Weighted clusters for the spin-1/2 XXZ model on the pendant-spin lonsdaleite lattice, J = (1, 1, 1), Δ = 1.5

Spins 1/2 sit on the infinite lonsdaleite lattice with one extra site hanging from every site. Its 3D cell has eight sites (A1 to A4, B1 to B4), and A2(−1,0,0) is A2 shifted by (−1,0,0) cells. Each cell's twelve bonds form three symmetry classes:
class 1, J₁ = 1: A1–A2, A1–A2(−1,0,0), A1–A2(0,1,0), A3–A4, A3–A4(−1,0,0), A3–A4(0,1,0) (making sheets)
class 2, J₂ = 1: A1–A3, A2–A4(0,0,−1) (making dimers)
class 3, J₃ = 1: A1–B1, A2–B3, A3–B4, A4–B2 (to the pendant sites, making dimers)
H = Σ J (SˣᵢSˣⱼ + SʸᵢSʸⱼ + Δ SᶻᵢSᶻⱼ) counts each bond once, with Δ = 1.5 and ħ = 1. Bound the ground-state energy per site, e.

Bounds are rounded outwards (lower ones down, upper ones up). Unless stated otherwise, gaps and percentages come from the printed numbers.

Let t₁, t₂, t₃ be the means of ⟨SˣSˣ + SʸSʸ⟩ over each class and z₁, z₂, z₃ those of ⟨SᶻSᶻ⟩ over each class. Then e = 0.75 t₁ + 0.25 t₂ + 0.5 t₃ + 1.125 z₁ + 0.375 z₂ + 0.75 z₃. One bond splits by its total Sᶻ, with levels −0.875, 0.125, 0.375. Term by term, e ≥ −(3/2) × 0.875 = −1.3125.

Any state bounds e from above. These repeat a unit along the given cell vectors, perhaps with commuting or disjoint gates on top, so that interval arithmetic can evaluate them on the infinite lattice.
optimized unit | repeated by | e ≤
eight unentangled spins | (1,0,0) (0,1,0) (0,0,1) | −0.5625 + 10⁻⁶
eight spins with 12 commuting gates exp(−iθSᶻSᶻ), one a bond, in local axes | (1,0,0) (0,1,0) (0,0,1) | −0.6404
two 12-site clusters | (1,3,0) (1,0,0) (0,0,1) | −0.6242
one 16-site cluster joined by two 4-site gates | (1,2,0) (1,1,−1) (1,0,0) | −0.6384

For Anderson's cluster bound, spread one cell's total couplings, 6 for t₁, 2 for t₂, 4 for t₃, 9 for z₁, 3 for z₂ and 6 for z₃, over the matching terms in a cluster, to make an operator W. Averaged over its symmetry copies, ⟨W⟩ = 8e in the ground state, so e ≥ λ/8 for its lowest eigenvalue λ. The weights can be tuned, and other terms added with weights that cancel over equivalent places, since neither changes that average. These are six of 48 clusters tried with tuned weights, each the best trade-off of bound and simplicity in its size range, except IV, picked as a weaker contrast:
I, A1 with its five neighbours: A1, A3, B1, A2, A2(−1,0,0), A2(0,1,0)
II, A1 with its five neighbours and two further sites: A1, A2, A3, A2(−1,0,0), A2(0,1,0), B1, B3, B4
III, a class-1 bond with its eight neighbours: A1, A2, B1, B3, A3, A4(0,0,−1), A1(1,0,0), A1(0,−1,0), A2(−1,0,0), A2(0,1,0)
IV, a class-2 bond with its eight neighbours: A1, A3, B1, B4, A2, A4, A2(−1,0,0), A2(0,1,0), A4(−1,0,0), A4(0,1,0)
V, a class-1 bond with its eight neighbours and two further sites: A1, A2, B1, B3, A3, A4(0,0,−1), B4, B2(0,0,−1), A1(1,0,0), A1(0,−1,0), A2(−1,0,0), A2(0,1,0)
VI, a class-1 bond with its eight neighbours and four further sites: A1, A2, B1, B3, A3, A4(0,0,−1), A4, A3(0,0,−1), B4, B2(0,0,−1), A1(1,0,0), A1(0,−1,0), A2(−1,0,0), A2(0,1,0)

The table has certified lower bounds on e, with the number of free weights in brackets. The gap is from a row's best bound to the best trial state's energy, relative to that energy's magnitude, 0.6404.
cluster | sites | bonds by class | equal weights | tuned weights | added pair terms | added four-site terms | gap | seconds
I | 6 | 3+1+1 | −0.6922 | none free | none free | none free | 8.1% | 0.1
II | 8 | 3+1+3 | −0.7206 | −0.6728 (6) | −0.6588 (18) | −0.6578 (134) | 2.7% | 2
III | 10 | 5+2+2 | −0.6869 | −0.6670 (2) | −0.6616 (8) | not run | 3.3% | 0.9
IV | 10 | 6+1+2 | −0.6784 | none free | none free | none free | 5.9% | 1
V | 12 | 5+2+4 | −0.7199 | −0.6614 (4) | −0.6514 (14) | not run | 1.7% | 3
VI | 14 | 7+2+4 | −0.7010 | −0.6598 (6) | −0.6498 (24) | not run | 1.5% | 12
On VI, tuned weights close 68% of the gap from −0.7010 and added pair terms 17%. The 8 sites of II beat the 10 of IV by 0.0206.

Number the sites of V from 1 to 12. Each row's terms share its weight evenly.
for | terms | equal weight | mean in a ground state of that W | tuned weight
t₁ | 1–2 | 1.2 | −0.084 | 1.2
t₁ | 1–11, 1–12, 2–9, 2–10 | 4.8 | −0.182 | 4.8
t₂ | 1–5, 2–6 | 2 | −0.085 | 2
t₃ | 1–3, 2–4 | 2 | −0.146 | 3.5
t₃ | 5–7, 6–8 | 2 | −0.423 | 0.5
z₁ | 1–2 | 1.8 | −0.160 | 7.1
z₁ | 1–11, 1–12, 2–9, 2–10 | 7.2 | −0.209 | 1.9
z₂ | 1–5, 2–6 | 3 | −0.116 | 3
z₃ | 1–3, 2–4 | 3 | −0.202 | 6
z₃ | 5–7, 6–8 | 3 | −0.244 | 0
Equal weights let t₃ be −0.423 on 5–7 but −0.146 on the equivalent 1–3. Tuning gives these two terms the weights 0.25 and 1.8, and both means become −0.213 in a mixture of the tuned W's lowest states. For total Sᶻ = 0, 1, 2, 3, 4, W's lowest levels are −5.2913, −5.2611, −5.1300, −4.8836, −4.4826, and no other sector goes below the least of them. With these rounded weights, interval Cholesky factorization proves W ≥ −5.2913, so e ≥ −0.6615. The table's −0.6614 comes from a separate certificate, with the weights tuned to seven decimals.

That optimum still tells apart operators that the lattice makes equivalent. Added terms equalize the sets (a), (b) and (c) in turn, each the best of up to four tried, using three of the ten further free weights.
set | added terms | mean just before its turn | weight
(a) | Sᶻ₁Sᶻ₈, Sᶻ₂Sᶻ₇ | −0.161 | 3.3
(a) | Sᶻ₈Sᶻ₉, Sᶻ₈Sᶻ₁₀, Sᶻ₇Sᶻ₁₁, Sᶻ₇Sᶻ₁₂ | −0.195 | −3.3
(b) | Sᶻ₁Sᶻ₇, Sᶻ₂Sᶻ₈ | 0.171 | −2.3
(b) | Sᶻ₃Sᶻ₅, Sᶻ₄Sᶻ₆ | 0.197 | 2.3
(c) | SˣSˣ + SʸSʸ on 1–7, 2–8 | 0.035 | −1.6
(c) | SˣSˣ + SʸSʸ on 3–5, 4–6 | 0.049 | 1.6
The ten earlier weights are now 1.9, 4.1, 2, 3.8, 0.2, 4.1, 4.9, 3, 6.2, −0.2. With this rounding, W ≥ −5.2270, so e ≥ −0.6534, a gain of 0.0081. With unrounded weights, the three steps bring 53%, 31% and 16% of the gain. The table's −0.6514 comes from a separate certificate, with all 14 free weights tuned to seven decimals.

The best lower bound is the table's entry for VI with added pair terms, whose certificate isn't printed. So −0.6498 ≤ e ≤ −0.6404, which is 0.0779 to 0.0873 below the unentangled state's −0.5625. Quantum Monte Carlo on 1152 sites at temperature 1/40 gives an uncertified −0.6441 ± 0.0001, 61% of the way from the lower bound to the upper.
uncertified mean | optimum of cluster VI | best trial state | difference × coefficient in e
t₁ | −0.0975 | −0.0693 | 0.0212
t₂ | −0.0910 | −0.0693 | 0.0054
t₃ | −0.1862 | −0.1538 | 0.0162
z₁ | −0.1938 | −0.2102 | −0.0185
z₂ | −0.1908 | −0.2102 | −0.0073
z₃ | −0.2282 | −0.2387 | −0.0079
The last column adds up to 0.0091, which differs from cluster VI's gap of 0.0094 owing to rounding.

Retuning cluster V, without added terms, at other values of Δ gives these bounds, beside some of its uncertified means:
Δ | e ≥ | z₁ | z₂ | z₃
0 | −0.4297 | −0.04 | −0.03 | −0.08
0.5 | −0.4729 | −0.05 | −0.04 | −0.11
1 | −0.5389 | −0.10 | −0.10 | −0.16
2 | −0.8208 | −0.22 | −0.22 | −0.24
2.5 | −0.9928 | −0.23 | −0.23 | −0.24
3.5 | −1.3512 | −0.24 | −0.24 | −0.25
Used as a trial state at another Δ, the original ground state has energy e + (0.75 z₁ + 0.25 z₂ + 0.5 z₃)(Δ − 1.5), which can't be below that row's bound. Since e ≤ −0.6404, Δ = 2.5 gives 0.75 z₁ + 0.25 z₂ + 0.5 z₃ ≥ (−0.9928 + 0.6404)/1 ≥ −0.353 and Δ = 1 gives 0.75 z₁ + 0.25 z₂ + 0.5 z₃ ≤ (−0.5389 + 0.6404)/(−0.5) ≤ −0.203.